Bosons at fillings 1, 2 and 20 of the n = 1 Landau level, between two metal gates

Spinless bosons on the infinite plane are confined to the n = 1 Landau level, with ν particles per flux quantum. Lengths are in magnetic lengths. Metal planes lie at distance 1 on both sides. The pair potential is v(r) = Σⱼ (−1)ʲ/√(r² + 4j²), summed over all integers j, with transform v̂(k) = 2π tanh(k)/k. The level's form factor is F = 1 − (1/2)x, with x = k². We bound ε, the least interaction energy per particle less the uniform mean field, in this projected model.

Bounds are rounded outwards: lower ones and their terms down, and upper ones (the trial states' energies) up. Gaps and percentages come from the printed numbers.

The guiding centres Rⱼ have a structure factor s = ⟨|Σⱼ exp(ik·Rⱼ)|²⟩/N ≥ 0, averaged over angles and without the mean density's peak. Write x = k² and [f] = ∫s f exp(−x/2) dx. A particle has on average aₘ = 2ν − 2(−1)ᵐ + [Lₘ] ≥ 0 partners of relative angular momentum m, with Laguerre's Lₘ(x). The statistics make aₘ = 0 for odd m. With U = (1 − (1/2)x)² v̂/(4π), ε = ε₀ + [U]/2, where ε₀ = −½∫U exp(−x/2) dx = −0.2539, rounded down. Since s ≥ 0, any W ≤ U has [W] ≤ [U]. A certificate is a W whose moment the constraints bound from below. Interval arithmetic proves each inequality for all x > 0.

ν = 1.
W = −0.048L₁ + 0.068L₂ + 0.004L₃ = 0.024 − 0.1x + 0.08x²/2 − 0.004x³/6 ≤ U

x | 0.5 | 1 | 2 | 2.9 | 4 | 7 | 10 | 18.9
U | 0.2422 | 0.0952 | 0 | 0.0556 | 0.2410 | 1.169 | 2.521 | 8.209
W | −0.0161 | −0.0367 | −0.0213 | 0.0541 | 0.2213 | 1.055 | 2.357 | 7.922

So [W] = 0.224 − 0.048ν + 0.068a₂, and ε ≥ −0.2539 + 0.0880 = −0.1659.

ν = 2.
W = −0.04L₁ + 0.049L₂ − 0.004L₃ + 0.001L₅ = 0.006 − 0.051x + 0.047x²/2 − 0.006x³/6 + 0.005x⁴/24 − 0.001x⁵/120 ≤ U

x | 0.5 | 1 | 2.4 | 4 | 7 | 10 | 15.4
U | 0.2422 | 0.0952 | 0.0118 | 0.2410 | 1.169 | 2.521 | 5.715
W | −0.0137 | −0.0223 | 0.0114 | 0.1588 | 0.8177 | 2.096 | 5.641

So [W] = 0.184 − 0.012ν + 0.049a₂, and ε ≥ −0.2539 + 0.0800 = −0.1739.

ν = 20.
W = −0.0035L₁ + 0.0112L₂ − 0.0177L₃ + 0.0018L₅ = −0.0082 + 0.0252x − 0.0239x²/2 − 0.0003x³/6 + 0.009x⁴/24 − 0.0018x⁵/120 ≤ U

x | 0.5 | 1 | 1.9 | 4 | 7 | 10 | 17.1
U | 0.2422 | 0.0952 | 0.0008 | 0.2410 | 1.169 | 2.521 | 6.889
W | 0.0014 | 0.0054 | 0.0007 | −0.0212 | 0.2138 | 1.249 | 6.811

So [W] = 0.0612 + 0.0164ν + 0.0112a₂, and ε ≥ −0.2539 + 0.1946 = −0.0593.

From above, a condensate with one vortex in each cell of area 2π has ε = νΣU(G²) exp(−G²/2), over nonzero reciprocal vectors. The triangular lattice's first shells, of six each, have G² = 4π/√3 times 1, 3 and 4, where U = 1.270, 10.47 and 16.94. The table sums all shells, unrounded, and its rhombic lattice is the best of 93 shapes tried. Laughlin's 1/p state has aₘ = 0 for m < p, so its energy is at most the largest that the constraints then allow.

State | ν = 1 | ν = 2 | ν = 20
triangular vortex lattice | 0.204 | 0.408 | 4.076
square vortex lattice | 0.186 | 0.372 | 3.713
rhombic vortex lattice, diagonals 1 : √27.5 | 0.052 | 0.104 | 1.039
domains of Laughlin's 1/2 and a vortex lattice | 0.142 (lattice at ν = 5/4) | 0.212 (lattice at ν = 9/4) | –

Optimized lower bounds follow, first from the pair constraints up to a given m, and last with one group of them left out.

Constraints | ν = 1 | ν = 2 | ν = 20 | Time
s ≥ 0 alone | −0.254 | −0.254 | −0.254 | –
m ≤ 1 | −0.254 | −0.254 | −0.254 | 0.02 s
m ≤ 3 | −0.164 | −0.182 | −0.241 | 0.05 s
m ≤ 5 | −0.162 | −0.173 | −0.057 | 0.04 s
m ≤ 7 | −0.162 | −0.173 | −0.057 | 0.06 s
m ≤ 11 | −0.161 | −0.169 | −0.036 | 0.07 s
m ≤ 15 | −0.160 | −0.168 | −0.033 | 0.1 s
m ≤ 19 | −0.160 | −0.168 | −0.033 | 0.1 s
m ≤ 19 without the statistics' zeros | −0.254 | −0.254 | −0.254 | –
m ≤ 19 without aₘ ≥ 0 | −0.236 | −0.226 | −0.058 | –

With gaps relative to |ε₀|:
At ν = 1, −0.160 ≤ ε ≤ 0.052 (83%).
At ν = 2, −0.168 ≤ ε ≤ 0.104 (107%).
At ν = 20, −0.033 ≤ ε ≤ 1.039 (422%).

The first amplitudes at the relaxations' optima are uncertified, and 0 means under 0.0005.

m | 0 | 2 | 4 | 6
pseudopotential Vₘ | 0.210 | 0.143 | 0.0176 | 0.00428
ν = 1: aₘ with pair constraints | 2.29 | 0 | 9.99 | 4.76
in the best trial state | 3.24 | 2.03 | 5.62 | 7.06
ν = 2: aₘ with pair constraints | 6.32 | 0 | 15.43 | 12.48
in the best trial state | 6.48 | 4.06 | 11.23 | 14.12
ν = 20: aₘ with pair constraints | 82.81 | 0 | 99.07 | 143.34
in the best trial state | 64.84 | 40.59 | 112.32 | 141.17